Borromean windows of AABC and its parts, in Gaussian wells

Particles move in the three-dimensional continuum at zero total momentum, with H = Σkᵢpᵢ² + gΣxᵢⱼ v(rᵢⱼ), p = −i∇ and v(r) = −exp(−r²). Here k = ħ²/2m is 1/10 for A, 1 for B and 1/10 for C, and x is 0 for AA, 1 for AB, 0.18 for AC and 0.5 for BC. Like particles are bosons. For AAB, AAC, ABC and AABC, numbered as written, bound the critical g above which H has negative spectrum. Which can be bound while none of their parts is?

Bounds are rounded outwards (lower ones down, upper ones up), which can only narrow a proved window. The table's ratios come from the printed bounds, and are also rounded outwards.

Counting nodes at zero energy shows that p² + gv first binds at g₀ ∈ [2.684, 2.6841]. So a pair binds at g₀(kᵢ + kⱼ)/x, which is in [2.952, 2.953] for AB, [2.982, 2.983] for AC and [5.904, 5.906] for BC.
If the kinetic energy T is at least Σaᵢⱼpᵢⱼ², with each pᵢⱼ conjugate to rᵢⱼ, then H ≥ 0 for g ≤ g₀ min(a/x). The naive shares (kᵢ + kⱼ)/(number of bodies − 1) drop each pair's overall motion, and Hall and Post's (kᵢ + kⱼ)(mᵢ + mⱼ)/Σm do not. Better still, take a simplex with squared edges Dᵢⱼ, put (Dⱼₗ − Dᵢₗ)/2Dᵢⱼ of each spectator's pₗ into pᵢⱼ, match T whenever pᵢ = −pⱼ and the rest vanish, and tune D until a is nearly proportional to x. Shares and their equations are exact rationals, used unrounded, and decimals of a/x are rounded down. In the other direction, a trial state has negative energy above g = ⟨T⟩/⟨−Σxv⟩.

AAB. For AB, the naive a/x = 11/20 gives 1.476, and Hall and Post's 0.5761 gives 1.546. Edges D₁₂ = 10 and D₁₃ = 14 give p₁₂ = (p₁ − p₂)/2 and p₁₃ = (p₁ − p₃)/2 + (1/7)p₂. Matching needs
a₁₂ + (25/98) a₁₃ = 0.2
(1/4) a₁₂ + 1.4133 a₁₃ ≈ 1.1
so T ≈ 0.001512 p₁₂² + 0.7781 (p₁₃² + p₂₃²). Now a/x ≥ 0.7780, and nothing binds up to 2.088. A Gaussian with ⟨r²⟩ ≈ (2.15, 3.00) has ⟨T⟩ ≤ 1.169 and ⟨Σxv⟩ ≤ −0.3848, so its energy is negative from g = 3.038.

AAC. For AC, the naive a/x = 5/9 gives 1.491, and Hall and Post's 20/27 gives 1.988. Edges D₁₂ = 38 and D₁₃ = 26 give p₁₂ = (p₁ − p₂)/2 and p₁₃ = (p₁ − p₃)/2 − (3/13)p₂. Matching needs
a₁₂ + (361/338) a₁₃ = 1/5
(1/4) a₁₂ + (725/676) a₁₃ = 1/5
so T = (2/1815) p₁₂² + (338/1815) (p₁₃² + p₂₃²). Now a/x ≥ 1.034, and nothing binds up to 2.775. A Gaussian with ⟨r²⟩ ≈ (4.39, 3.00) has ⟨T⟩ ≤ 0.2800 and ⟨Σxv⟩ ≤ −0.06928, so its energy is negative from g = 4.042.

ABC. For AB, AC and BC, the naive a/x = (11/20, 5/9, 11/10) gives 1.476, and Hall and Post's (0.5761, 1.058, 1.152) gives 1.546. Edges D₁₂ = 43, D₁₃ = 19 and D₂₃ = 49 give p₁₂ = (p₁ − p₂)/2 + (15/43)p₃, p₁₃ = (p₁ − p₃)/2 + (3/19)p₂ and p₂₃ = (p₂ − p₃)/2 − (12/49)p₁. Matching needs
a₁₂ + 0.1170 a₁₃ + 0.5549 a₂₃ ≈ 1.1
0.0229 a₁₂ + a₁₃ + 0.0651 a₂₃ ≈ 0.2
0.7205 a₁₂ + 0.4328 a₁₃ + a₂₃ ≈ 1.1
so T ≈ 0.8472 p₁₂² + 0.1531 p₁₃² + 0.4233 p₂₃². Now a/x ≥ (0.8471, 0.8505, 0.8466), and nothing binds up to 2.272. A Gaussian with ⟨r²⟩ ≈ (3.19, 1.83, 3.85) has ⟨T⟩ ≤ 1.038 and ⟨Σxv⟩ ≤ −0.3095, so its energy is negative from g = 3.354.

AABC. For AB, AC and BC, the naive a/x = (11/30, 10/27, 11/15) gives 0.984, and Hall and Post's (0.3903, 0.7168, 0.7806) gives 1.047. Edges D₁₂ = 39, D₁₃ = 62, D₁₄ = 34 and D₃₄ = 66 give p₁₂ = (p₁ − p₂)/2, p₁₃ = (p₁ − p₃)/2 + (23/124)p₂ + (8/31)p₄, p₁₄ = (p₁ − p₄)/2 − (5/68)p₂ + (1/17)p₃ and p₃₄ = (p₃ − p₄)/2 − (7/33)(p₁ + p₂). Matching needs
a₁₂ + 0.1978 a₁₃ + 0.6579 a₁₄ ≈ 0.2
(1/4) a₁₂ + 1.4699 a₁₃ + 0.2122 a₁₄ + 0.5071 a₃₄ ≈ 1.1
(1/4) a₁₂ + 0.0638 a₁₃ + 1.1819 a₁₄ + 0.0829 a₃₄ ≈ 0.2
1.1493 a₁₃ + 0.6246 a₁₄ + a₃₄ ≈ 1.1
so T ≈ 0.002074 p₁₂² + 0.6240 (p₁₃² + p₂₃²) + 0.1132 (p₁₄² + p₂₄²) + 0.3121 p₃₄². Now a/x ≥ (0.6239, 0.6289, 0.6242), and nothing binds up to 1.674. A Gaussian with ⟨r²⟩ ≈ (2.17, 3.25, 2.03, 3.57) has ⟨T⟩ ≤ 1.318 and ⟨Σxv⟩ ≤ −0.5356, so its energy is negative from g = 2.461.

Sums of correlated Gaussians (their number and time in brackets) give upper bounds. The last column is the critical g relative to the g at which one of the cluster's pairs first binds, so it is at most 1.
cluster | critical g ≥ | ≤, small basis | ≤, large basis | ratio
AAB | 2.088 | 2.471 (8, 0.3 s) | 2.467 (32, 1.6 s) | [0.707, 0.836]
AAC | 2.775 | 2.989 (8, 0.2 s) | 2.961 (32, 1.3 s) | [0.930, 0.993]
ABC | 2.272 | 2.690 (8, 0.2 s) | 2.660 (32, 1.1 s) | [0.769, 0.902]
AABC | 1.674 | 2.103 (10, 0.3 s) | 2.095 (48, 6.2 s) | [0.566, 0.710]
AAB is bound with no bound part for 2.467 < g ≤ 2.952. AAC is bound with no bound part for 2.961 < g ≤ 2.982. ABC is bound with no bound part for 2.660 < g ≤ 2.952. AABC has negative spectrum before any pair does, but AAB is only excluded up to 2.088, so which of them binds first is undecided.